Certified bond orders and charges of phthalimide in the Hubbard model

The molecule is C₈H₅NO₂, with the SMILES O=C1NC(=O)c2ccccc21. Its 11 heavy atoms, numbered in that order, have one π orbital each, and the 12 bonds are 1–2–3–4–5, 6–7–8–9–10–11, 2–11, 4–6 and 6–11. The Hamiltonian is H = −t Σ hᵢⱼ + Σ εᵢnᵢ + U Σ nᵢ↑nᵢ↓, where hᵢⱼ = Σσ (c†ᵢσ cⱼσ + h.c.) hops along a bond. Here t = 1 and U = 1, so energies are in units of t. The site energy εᵢ is −1 on oxygens 1 and 5, −2 on nitrogen 3, and 0 elsewhere.

Consider the lowest state of this finite lattice model with 12 π electrons and total spin S = Sᶻ = 0, or the equal mixture if there are several. We bound its expectation values of 12 local operators X, such as h₁₂, n₃, n₂↑n₂↓ and S₁·S₂. A bond's order is ⟨hᵢⱼ⟩/2.

Bounds are rounded outwards (lower ones down, upper ones up). Ratios and percentages come from the printed numbers.

The Hückel levels are −3.034, −2, −1.775, −1.320, −1 (twice), 0.186, 0.806, 1.360, 1.549 and 2.228, so 12 free electrons close a shell below a gap of 1.186. A Lanczos vector of spin 0 over 213,444 determinants shows that the lowest singlet has ⟨H⟩ ≤ −16.8506, against −16.7001 for the best determinant found, a correlation energy of 0.1505. So that singlet's ⟨X⟩ lies between the least and greatest values over all moments that obey its ceiling on ⟨H⟩, make ⟨A†B⟩ a positive semidefinite matrix, and have ⟨A†Z⟩ = 0 for Z = Σnᵢ − 12 and the total Sᶻ and S⁺. They are also invariant under spin rotations and the symmetry (1↔5, 2↔4, 6↔11, 7↔10, 8↔9). A and B run over 1, cᵢσ, nᵢ, nᵢ↑nᵢ↓, cᵢ↑cᵢ↓ and the spins Sᵢ and the families below, together with adjoints, spin-rotated images and i ↔ j.

level | added | moments | ⟨H⟩ ≥ | room under the ceiling | room/correlation energy | seconds for all X
1 | nᵢ↓cᵢ↑ on the 11 atoms | 302 | −16.9416 | 0.0910 | 60% | 2.6
2 | Sᶻᵢcⱼ↑ + S⁻ᵢcⱼ↓ on the 12 bonds | 647 | −16.8932 | 0.0426 | 28% | 10
3 | Sᶻᵢcₖ↑ + S⁻ᵢcₖ↓ on the 17 pairs i, k two bonds apart; c†ᵢσ cⱼσ′ and cᵢσ cⱼσ′ on the 12 bonds | 1839 | −16.8752 | 0.0246 | 16% | 120
4 | stationarity conditions, ⟨[H, A†B]⟩ = 0, true of any eigenstate, for A and B of the form cᵢ↑ or nᵢ↓cᵢ↑ | 1905 | −16.8746 | 0.0240 | 16% | 140

Each end of each interval on ⟨X⟩ has its own verified certificate.

X | free electrons | level 1 | level 2 | level 3 | level 4 | symmetry-averaged trial state
h₁₂ | 1.430 | [1.26, 1.67] | [1.34, 1.62] | [1.387, 1.592] | [1.464, 1.518] | 1.500
h₂₃ | 0.804 | [0.60, 1.05] | [0.68, 0.99] | [0.724, 0.955] | [0.821, 0.862] | 0.842
h₂,₁₁ | 0.772 | [0.52, 1.03] | [0.60, 0.95] | [0.638, 0.898] | [0.735, 0.799] | 0.763
h₆₇ | 1.264 | [0.95, 1.47] | [1.05, 1.41] | [1.102, 1.366] | [1.192, 1.276] | 1.243
h₆,₁₁ | 1.133 | [0.77, 1.41] | [0.90, 1.33] | [0.964, 1.281] | [1.074, 1.173] | 1.133
h₁₂ − h₂,₁₁ | 0.658 | [0.30, 1.08] | [0.44, 0.98] | [0.521, 0.922] | [0.672, 0.778] | 0.737
n₂ | 0.659 | [0.63, 0.95] | [0.67, 0.89] | [0.6992, 0.8572] | [0.7655, 0.7925] | 0.7746
n₃ | 1.756 | [1.53, 1.86] | [1.59, 1.82] | [1.621, 1.791] | [1.690, 1.724] | 1.712
n₂↑n₂↓ | 0.109 | [0.059, 0.203] | [0.082, 0.174] | [0.0917, 0.1604] | [0.1155, 0.1366] | 0.1248
n₃↑n₃↓ | 0.771 | [0.56, 0.87] | [0.61, 0.83] | [0.646, 0.800] | [0.702, 0.743] | 0.728
S₁·S₂ | −0.192 | [−0.47, 0.47] | [−0.314, −0.191] | [−0.298, −0.206] | [−0.268, −0.236] | −0.252
S₂·S₁₁ | −0.056 | [−0.49, 0.49] | [−0.129, −0.017] | [−0.103, −0.030] | [−0.095, −0.036] | −0.062

Level 1 proves that bond 1–2 has a higher order than 2–11 and that atom 2 has a positive π charge. Level 3 proves that the interaction lowers ⟨S₁·S₂⟩. Level 4 proves that the interaction raises ⟨n₂↑n₂↓⟩. Subtracting level 4's intervals of h₁₂ and h₂,₁₁ would give [0.665, 0.783], 1.11 times as wide as bounding the difference itself. Stationarity narrows the intervals by 19% for S₂·S₁₁ up to 83% for n₂.

A worse trial state raises the ceiling. At level 3 the interval for h₂,₁₁ then grows like this:

ceiling raised by | room | interval | width/√room
0 | 0.0246 | [0.638, 0.898] | 1.7
0.02 | 0.0446 | [0.592, 0.942] | 1.7
0.07 | 0.0946 | [0.510, 1.018] | 1.7
0.4 | 0.4246 | [0.211, 1.278] | 1.6

From the first row to the third, the width goes as the room to the power 0.50, near the ½ expected if the least energy at fixed ⟨X⟩ is quadratic in ⟨X⟩.